Completing the square for H₈⁷⁺ as a centred pentagonal bipyramid

Nucleus 1 (charge 1) is at (0,0,0); nuclei 2–6 (charge 1) are at height z = 0, 1.5 from the z axis, at azimuths 0°, 72°, …, 288°; nucleus 7 (charge 1) is at (0,0,0.9); nucleus 8 (charge 1) is at (0,0,−0.9). They are held fixed. An electron in ℝ³, at distances r₁, …, r₈ from them, has H = −½Δ − 1/r₁ − … − 1/r₈ in atomic units. We bound its ground energy E from below by an inequality that holds point by point.

Bounds are rounded outwards (lower ones down, upper ones up). Gaps, and the percentages of them closed, come from the printed numbers.

For any real vector field F, ‖∇ψ + Fψ‖² ≥ 0 shows that E is at least the infimum of W = V + ½div F − ½|F|², V being H's potential. With unit vectors uᵢ pointing away from the nuclei, div uᵢ = 2/rᵢ. So F = u₁ + u₂ + u₃ + u₄ + u₅ + u₆ + u₇ + u₈ cancels V exactly, but reaches |F| = 8 far away and proves only E ≥ −32.

The point group D₅h makes the sites within {2–6} and {7,8} equivalent. The distances are
site | to 1 | to 2 | to 3 | to 4 | to 5 | to 6 | to 7 | to 8
1 | 0 | 1.5 | 1.5 | 1.5 | 1.5 | 1.5 | 0.9 | 0.9
2 | 1.5 | 0 | 1.76 | 2.85 | 2.85 | 1.76 | 1.75 | 1.75
7 | 0.9 | 1.75 | 1.75 | 1.75 | 1.75 | 1.75 | 0 | 1.8

Keep those cusps but let F = Σ fᵢuᵢ weaken with tᵢ = rᵢ/(rᵢ + 1.5). Then V + ½div F = Σ [(fᵢ − Zᵢ)/rᵢ + ½uᵢ·∇fᵢ], Zᵢ being the charges. Tuning the coefficients, and then searching among round ones nearby, gives
f₁ = 1 − t₁ − 0.5t₁(t₂+t₃+t₄+t₅+t₆) + t₁(t₇+t₈),
f₂ = 1 − 2.5t₂ − 2.5t₂² − 1.5t₂t₁ + 1.5t₂(t₄+t₅) + 0.5t₂(t₇+t₈),
f₇ = 1 − 0.5t₇ + 0.5t₇t₁ + 0.5t₇(t₂+t₃+t₄+t₅+t₆) + 2t₇t₈,
and the others by symmetry. Far away every t is 1, so Σ fᵢ = (−0.5) + 5×(−1.5) + 2×5.5 = 3 and W = −4.5. At some nearer points, in floating point, with W from the two rounded columns before it:
point | all tᵢ | all fᵢ | V + ½div F | ½F² | W
midway 1–7 | 0.23 0.51 0.51 0.51 0.51 0.51 0.23 0.47 | 0.64 −0.14 −0.14 −0.14 −0.14 −0.14 1.42 1.64 | −5.151 | 0.210 | −5.361
midway 1–2 | 0.33 0.33 0.49 0.59 0.59 0.49 0.44 0.44 | 0.54 0.46 −0.07 −0.65 −0.65 −0.07 1.79 1.79 | −4.798 | 0.676 | −5.474
midway 2–7 | 0.37 0.37 0.50 0.59 0.59 0.50 0.37 0.51 | 0.48 0.35 −0.12 −0.66 −0.66 −0.12 1.73 1.86 | −4.499 | 1.152 | −5.651
midway 2–3 | 0.45 0.37 0.37 0.59 0.64 0.59 0.50 0.50 | 0.43 0.36 0.36 −0.61 −1.04 −0.61 2.01 2.01 | −4.110 | 1.419 | −5.529
midway 2–4 | 0.24 0.49 0.41 0.49 0.56 0.56 0.40 0.40 | 0.66 −0.02 0.27 −0.02 −0.40 −0.40 1.67 1.67 | −4.994 | 0.751 | −5.745
At a nucleus W stays finite, but can depend on the direction of approach: −5.49 at 1, −4.78 ± 0.55 at 2 and −5.03 ± 0.25 at 7. The lowest value that a search finds is −5.793, at the distances 1.2, 2.1, 2.6, 2.1, 1.2, 1.2, 0.92, 1.9 from the nuclei. Points prove nothing between them, so interval arithmetic covers space, up to symmetry, with about 40000 boxes, and proves W ≥ −5.8 in all of them and beyond. Hence E ≥ −5.8.

W is concave in the coefficients, so tuning them is a convex problem. The proved floors below come from unrounded coefficients, tuned with a penalty on their size and a margin far away to spare boxes; the last column is the optimum without those, on sample points and uncertified. If ten million boxes give no proof, the penalty is raised, and the table counts only the last try. Gaps are measured from the top of −5.6115 ≤ E ≤ −5.6103, which 20 Sturmian shells give in 5.5 s.
terms in fᵢ | coefficients | E ≥ | gap/(−E) | boxes | time | optimum
tᵢ | 3 | −7.21 | 29% | 2000 | 0.5 s | −7.16
up to tᵢ² | 6 | −6.44 | 15% | 400000 | 2.1 s | −6.40
up to tᵢ⁴ | 12 | −5.99 | 6.8% | 20000 | 1.3 s | −5.89
up to tᵢ², tᵢtⱼ | 15 | −5.73 | 2.1% | 100000 | 2.5 s | −5.66
up to tᵢ³, tᵢtⱼ | 18 | −5.69 | 1.4% | 1000000 | 15 s | −5.627
up to tᵢ⁴, tᵢtⱼ, tᵢ²tⱼ, tᵢtⱼ² | 39 | −5.652 | 0.74% | 1000000 | 20 s | −5.613

From the optimum −6.40, two more powers of tᵢ close 65% of the gap, and the products tᵢtⱼ instead close 94%. Leaving out one product and its symmetric partners lowers the optimum −5.66 to −5.70 for t₁t₂ (1.5 apart) and −5.67 for t₁t₇ (0.9 apart), but widens the fourth row's optimal gap by under a fifth for t₂t₃ (1.76 apart), t₂t₄ (2.85 apart), t₂t₇ (1.75 apart) or t₇t₈ (1.8 apart).